Inner projections for two electrons on a 4-sphere, with truncated Coulomb repulsion

Two electrons on the surface of a 4-sphere in ℝ⁵ have H = −½(∇₁² + ∇₂²) + V, with V = 10/(0.5 + r) along the chord r, for unit radius. E is the lowest level of symmetry ³Dᵉ, whose states are functions of r times x₁y₁ − x₂y₂.

Bounds are rounded outwards (lower ones down, upper ones up). Gaps come from the printed numbers.

Write the state as f(r) times the free state with orbital momenta 0 and 2. On f, H = 5 + K + V, and means ⟨…⟩ have the weight r⁵(4 − r²)² on [0, 2]. Here Krᵏ = ¼k(k + 10) rᵏ − k(k + 4) rᵏ⁻², so Kr² = −12 + 6r² and Kr³ = −21r + (39/4)r³. Its levels are 0, 6, 14, … ⟨Krᵏ⟩ = 0 and ⟨r⟩ = 320/231 give ⟨r²⟩ = 2, ⟨r³⟩ = 1280/429, ⟨r⁴⟩ = 32/7, ⟨r⁵⟩ = 1024/143, ⟨r⁶⟩ = 80/7 and ⟨r⁷⟩ = 4096/221.

Schwarz's inequality gives V ≥ |g⟩⟨g|/⟨g²/V⟩ for any g. Choosing g = (K − ε)f makes this weaker repulsion solvable: it lifts as many of K's levels above ε as the quadratic form G = ⟨fg⟩ + ⟨g²/V⟩ has negative directions. Try f = 1, with Kf = 0 and 1/V = (0.5 + r)/10:
⟨(0.5 + r)f²⟩ = ⟨1/2 + r⟩ = 1/2 + 320/231 = 871/462.
So G = (871/4620)ε² − ε, negative from 0 to 5.304. Hence E − 5 ≥ 5.304.

At ε = 5.319, one level must be lifted:
f = 1 + 0.5r² − 0.091r³
g = −11.319 + 1.911r + 0.3405r² − 0.403221r³
⟨fg⟩ ≈ ⟨−11.319 + 1.911r − 5.319r² + 1.58231r³ − 0.003651r⁴ − 0.232596r⁵ + 0.0366931r⁶⟩ ≈ −15.8515
⟨g²/V⟩ ≈ ⟨6.40599 + 10.6489r − 4.52894r² + 0.115844r³ + 0.971692r⁴ − 0.156247r⁵ − 0.01933r⁶ + 0.0162587r⁷⟩ ≈ 15.8491.
G ≈ −0.0024 < 0, so E − 5 ≥ 5.319. Bazley's projection on 1, 2, 4, 8 and 16 of K's eigenfunctions gives 5.304, 5.3178, 5.31989, 5.3200435 and 5.320047924.

Building f from the first n of 1, r², r³, …, with Rayleigh–Ritz in the same, encloses E − 5. Gaps are relative to V's shift of this level, about 5.32.
n | lower | upper | gap | time
2 | 5.3178 | 5.3216 | 0.071% | 10 ms
3 | 5.31980 | 5.32013 | 0.0062% | 10 ms
4 | 5.320019 | 5.320054 | 0.00066% | 20 ms
6 | 5.32004751 | 5.32004804 | 1.0×10⁻⁵% | 30 ms
8 | 5.3200479744 | 5.3200479837 | 1.7×10⁻⁷% | 40 ms
So 10.3200479744 ≤ E ≤ 10.3200479837.